Contact forces on a line: energy bounds for AAB, ABB and AABB with masses 2 : 3

Particles on a continuous line, at zero total momentum, have H = Σpᵢ²/2mᵢ − Σgᵢⱼ δ(xᵢ − xⱼ), with ħ = 1, masses m_A = 2 and m_B = 3, and couplings g_AA = 2, g_AB = 4 and g_BB = 3. Like particles are bosons. Bound the bottom E of the spectrum of AAB, ABB and AABB, and test its stability.

Bounds given as decimals are rounded outwards (lower ones down, upper ones up), and decimal values of ε down. Percentages come from the printed numbers.

Pairs. If the kinetic energy is shared out as Σaᵢⱼpᵢⱼ², with pᵢⱼ conjugate to xᵢ − xⱼ, each attractive pair contributes at least −g²/4a. With μ the reduced mass, the naive a = 1/[2μ(N − 1)], for N particles, drops the pairs' overall motion, and Hall and Post's a = (mᵢ + mⱼ)/(2μΣm) does not. Their optimized version also mixes spectators' momenta into each pᵢⱼ (particles are numbered alphabetically). Percentages are gaps to the best upper bound, relative to its size.
For AAB, the attractive pairs AA and AB get a = (1/4, 5/24) and E ≥ −4 + 2 × (−96/5) = −212/5 (60%), or a = (2/7, 25/84) and E ≥ −7/2 + 2 × (−336/25) = −1519/50 (14%). With p₁₂ = (p₁ − p₂)/2 and p₁₃ = (p₁ − p₃)/2 − (5/28)p₂, the shares can be a = (0.19235, 0.33406), rounded down, and E ≥ −29.15 (9.9%).
For ABB, the attractive pairs AB and BB get a = (5/24, 1/6) and E ≥ 2 × (−96/5) − 27/2 = −519/10 (50%), or a = (25/96, 1/4) and E ≥ 2 × (−384/25) − 9 = −993/25 (15%). With p₁₂ = (p₁ − p₂)/2 − (1/32)p₃ and p₂₃ = (p₂ − p₃)/2, the shares can be a = (0.28432, 0.20838), rounded down, and E ≥ −38.94 (13%).
For AABB, the attractive pairs AA, AB and BB get a = (1/6, 5/36, 1/9) and E ≥ −6 + 4 × (−144/5) − 81/4 = −2829/20 (87%), or a = (1/5, 5/24, 1/5) and E ≥ −5 + 4 × (−96/5) − 45/4 = −1861/20 (23%). With p₁₂ = (p₁ − p₂)/2, p₁₃ = (p₁ − p₃)/2 − (7/54)p₂ − (2/27)p₄ and p₃₄ = (p₃ − p₄)/2, the shares can be a = (0.12962, 0.23356, 0.16384), rounded down, and E ≥ −89.96 (19%).

Orderings. Cut space into the orderings of the particles, and split each contact's g into shares y and y′ for the two orderings that meet there. In one ordering, give the particles numbers u that step up by y from left to right. Completing the squares |∂ᵢΨ + 2mᵢuᵢΨ|², with Σmu shifted to 0, absorbs those shares and leaves the energy ε = −2[Σmu² − (Σmu)²/Σm], so E ≥ min ε. One choice is y = g/2. Another is Barta's, 2mᵢuᵢ = −∂ᵢ ln ψ for ψ = exp(−Σκᵢⱼ|xᵢ − xⱼ|) with κ = μg, and then ε is ψ's local energy. Mirror images are counted together.
For AAB, κ = 2 (AA) and 24/5 (AB).
ordering | ε for y = g/2 | 2mu from ψ | its ε
AAB | −164/7 | −34/5, −14/5, 48/5 | −722/25
ABA | −32 | −34/5, 0, 34/5 | −578/25
Halving is limited by ABA, where u = (0, 2, 4) and E ≥ −2[44 − 14²/7] = −32 (21%). Barta's choice is limited by AAB, and gives E ≥ −722/25 (8.8%).
For ABB, κ = 24/5 (AB) and 9/2 (BB).
ordering | ε for y = g/2 | 2mu from ψ | its ε
ABB | −471/16 | −48/5, 3/10, 93/10 | −37.47
BAB | −48 | −93/10, 0, 93/10 | −28.83
Halving is limited by BAB, where u = (0, 2, 4) and E ≥ −2[56 − 16²/8] = −48 (39%). Barta's choice is limited by ABB, and gives E ≥ −37.47 (8.3%).
For AABB, κ = 2 (AA), 24/5 (AB) and 9/2 (BB).
ordering | ε for y = g/2 | 2mu from ψ | its ε
AABB | −1189/20 | −58/5, −38/5, 51/10, 141/10 | −1711/20
ABAB | −496/5 | −58/5, −9/2, 2, 141/10 | −1423/20
ABBA | −269/4 | −58/5, −9/2, 9/2, 58/5 | −74.03
BAAB | −77 | −141/10, −2, 2, 141/10 | −68.27
Halving is limited by ABAB, where u = (0, 2, 4, 6) and E ≥ −2[152 − 32²/10] = −496/5 (31%). Barta's choice is limited by AABB, and gives E ≥ −1711/20 (13%).

Best shares. Maximizing min ε, with y + y′ ≥ g at each contact, is a convex problem, whose solution is rounded here. The last column compares its multipliers with the orderings' probabilities in the best one-term trial state shown below, each rounded so that they add up to 1. For AAB:
ordering | y | ε | probability
AAB | 1, 2.177 | −26.58 | 0.614 / 0.595
ABA | 1.823, 1.823 | −26.59 | 0.386 / 0.405
So E ≥ −26.59, and with six decimals in y, E ≥ −26.577 (0.15%, 0.05 s).
For ABB:
ordering | y | ε | probability
ABB | 2.3, 1.5 | −34.66 | 0.690 / 0.671
BAB | 1.7, 1.7 | −34.68 | 0.310 / 0.329
So E ≥ −34.68, and with six decimals in y, E ≥ −34.665 (0.20%, 0.01 s).
For AABB:
ordering | y | ε | probability
AABB | 1, 2.487, 1.5 | −75.79 | 0.321 / 0.293
ABAB | 2.02, 1.513, 1.813 | −75.79 | 0.338 / 0.350
ABBA | 2.187, 1.5, 2.187 | −75.76 | 0.209 / 0.213
BAAB | 1.98, 1, 1.98 | −75.81 | 0.132 / 0.144
So E ≥ −75.81, and with six decimals in y, E ≥ −75.780 (0.11%, 0.02 s).

Upper bounds. The state exp(−Σ c × gap between neighbours) is continuous if each rate c depends only on the two groups that the gap separates, and an ordering then has weight Π1/c, as does its mirror image.
For AAB, ψ has c = 34/5 (A|AB) and 48/5 (B|AA), and the weighted mean of its ε gives E ≤ −26.49. Rates (6.9, 9.4) give −26.525, and a sum of six such terms gives −26.536 (0.1 s).
For ABB, ψ has c = 48/5 (A|BB) and 93/10 (B|AB), and the weighted mean of its unrounded ε gives E ≤ −34.52. Rates (9.3, 9.5) give −34.578, and a sum of six such terms gives −34.597 (0.1 s).
For AABB, ψ has c = 58/5 (A|ABB), 141/10 (B|AAB), 96/5 (AA|BB) and 161/10 (AB|AB), and the weighted mean of its unrounded ε gives E ≤ −75.57. A sum of six such terms gives −75.697 (0.8 s).

Result. The same method bounds the fragments, whose energies are the break-up thresholds. For AAB, −26.577 ≤ E ≤ −26.536. The thresholds obey E(AB) ≥ −48/5 and E(AA) ≥ −2, so AAB is stable by at least 16. For ABB, −34.665 ≤ E ≤ −34.597. The thresholds obey E(AB) ≥ −48/5 and E(BB) ≥ −27/4, so ABB is stable by at least 24. For AABB, −75.780 ≤ E ≤ −75.697. The thresholds obey E(ABB) ≥ −34.665, E(AAB) ≥ −26.577, E(AB) + E(AB) ≥ −19.200 and E(BB) + E(AA) ≥ −8.750, so AABB is stable by at least 41.